Pairing of 4 active spin-½ atoms in shells of a circular trap: quasi-spin bounds

Above one frozen level, the model keeps three levels at ε = 0, 1, 2 (in model units), with room for Ω = 2, 3, 4 time-reversed pairs. All 4 spin-½ atoms are paired (seniority 0). With p_j pairs in level j, and S₊ = Σ S_j₊ creating a pair in any state,
H = 2 p₂ + 4 p₃ − G S₊S₋, G = 1.
Bound the lowest energy E in this sector.

Bounds are rounded outwards (lower ones down, upper ones up), and the terms that go into them to the safe side. Gaps come from the printed numbers, unless stated otherwise.

The levels are quasi-spins 1, 3/2, 2, with S_j₊S_j₋ = p_j(Ω_j − p_j + 1). The Fermi sea p = (2, 0, 0) gives E ≤ 0 − 1·(2·1) = −2. The total quasi-spin is ≤ 9/2, so its Casimir gives S₊S₋ ≤ 2·8 = 16 and E ≥ 0 − 1·16 = −16. The state φ that attains 16 fills each level to 2/9, and has energy (2/9)·22 − 16 ≤ −11.11.

Cauchy–Schwarz. With weights w = 0.29, 0.34, 0.37 of sum 1, S₊S₋ ≤ Σ S_j₊S_j₋/w_j, so H ≥ Σ f_j(p_j) with convex f_j:
f₁ = −(1/0.29) p(3 − p), increments −6.90, 0
f₂ = 2 p − (1/0.34) p(4 − p), increments −6.82, −0.94, 4.94
f₃ = 4 p − (1/0.37) p(5 − p), increments −6.81, −1.41, 4.00, 9.41
The 2 smallest increments end at −6.82 (next: −6.81) and give p = (1, 1, 0), so E ≥ −6.897 − 6.824 + 0 ≥ −13.73.

Cooper pairs as bosons. Since p_j ≥ S_j₊S_j₋/Ω_j, Cauchy–Schwarz shows that each pair has at least the energy z, for any z < 0 with G Σ Ω_j/(2ε_j − z) ≤ 1. At z = −6.847 that sum is 1·(2/6.847 + 3/8.847 + 4/10.847) < 1, so E ≥ 2·(−6.847) ≥ −13.70.

Two-level pieces. Write H as a sum of two pieces, each with one step of the spectrum and a share of G, so that E is at least the sum of their minima. With q pairs above level k, a piece is tridiagonal in q, for two quasi-spins that Perron–Frobenius makes maximal.
k | piece | quasi-spins | q | lowest ≥
1 | 2 q − 0.51 S₊S₋ | 1, 7/2 | 0 to 2 | −5.358
2 | 2 q − 0.49 S₊S₋ | 5/2, 2 | 0 to 2 | −6.432
Piece 1 has diagonal (−1.02, −2.59, −2.12) and off-diagonal −0.51·(√14, √24). Shifted by 5.358, its pivots are 4.34, 1.93, 0.0012 > 0.
Piece 2 has diagonal (−3.92, −2.41, 1.06) and off-diagonal −0.49·(√32, √30). Shifted by 6.432, its pivots are 2.51, 0.963, 0.015 > 0.
Summing both, E ≥ −11.790.

Barta. No off-diagonal element of H is positive, so E is at least the least local energy Hψ/ψ of any ψ > 0. With the amplitude Π x_j^p_j on each placement of the 2 pairs, Hψ/ψ = Σ 2ε_j p_j − G[2 + (Σ p_j/x_j)(Σ (Ω_j − p_j) x_j)]. For x = 1, 0.7739, 0.6312, the five lowest of the 6 fillings p and the highest are
(0, 0, 2): 8 − 1·(2 + 3.1686·5.5841) ≥ −11.694
(0, 2, 0): 4 − 1·(2 + 2.5844·5.2987) ≥ −11.694
(2, 0, 0): 0 − 1·(2 + 2·4.8465) ≥ −11.693
(0, 1, 1): 6 − 1·(2 + 2.87645·5.4414) ≥ −11.652
(1, 1, 0): 2 − 1·(2 + 2.2922·5.0726) ≥ −11.628
(1, 0, 1): 4 − 1·(2 + 2.5843·5.2153) ≥ −11.478
So E ≥ −11.694.

The projected BCS state (S₁₊ + 0.78 S₂₊ + 0.63 S₃₊)²|0⟩/2! has a squared norm of about 12.8, the t² coefficient of (1 + t)² (1 + 0.6084 t)³ (1 + 0.3969 t)⁴. It has ⟨p⟩ ≈ 0.691, 0.686, 0.623 and, from unrounded values, Σ 2ε_j⟨p_j⟩ ≤ 3.86504 and ⟨S₊S₋⟩ ≥ 15.47624, so E ≤ 3.86504 − 1·15.47624 ≤ −11.6112. Barta's least and greatest local energies Hψ/ψ for a converged ψ > 0 (6 components, 8 ms) give −11.6116 ≤ E ≤ −11.6115, with ⟨p⟩ ≈ 0.689, 0.686, 0.625. That upper bound is a gain of 9.6115 on the sea, of which this projected state misses 0.0031%.

The column G = 1 gives the gap from each lower bound above to −11.6115, as a share of that gain. The other two use their own gains, and retuned, unrounded bounds.
method | G = 0.25 | G = 1 | G = 4 | time
Casimir | 442% | 46% | 9.3% | <1 ms
Cauchy–Schwarz | 29% | 22% | 16% | 20 ms
bosons | 109% | 22% | 5.8% | 30 ms
two-level pieces | 51% | 1.9% | 0.084% | 6 ms
Barta | 32% | 0.86% | 0.035% | 8 ms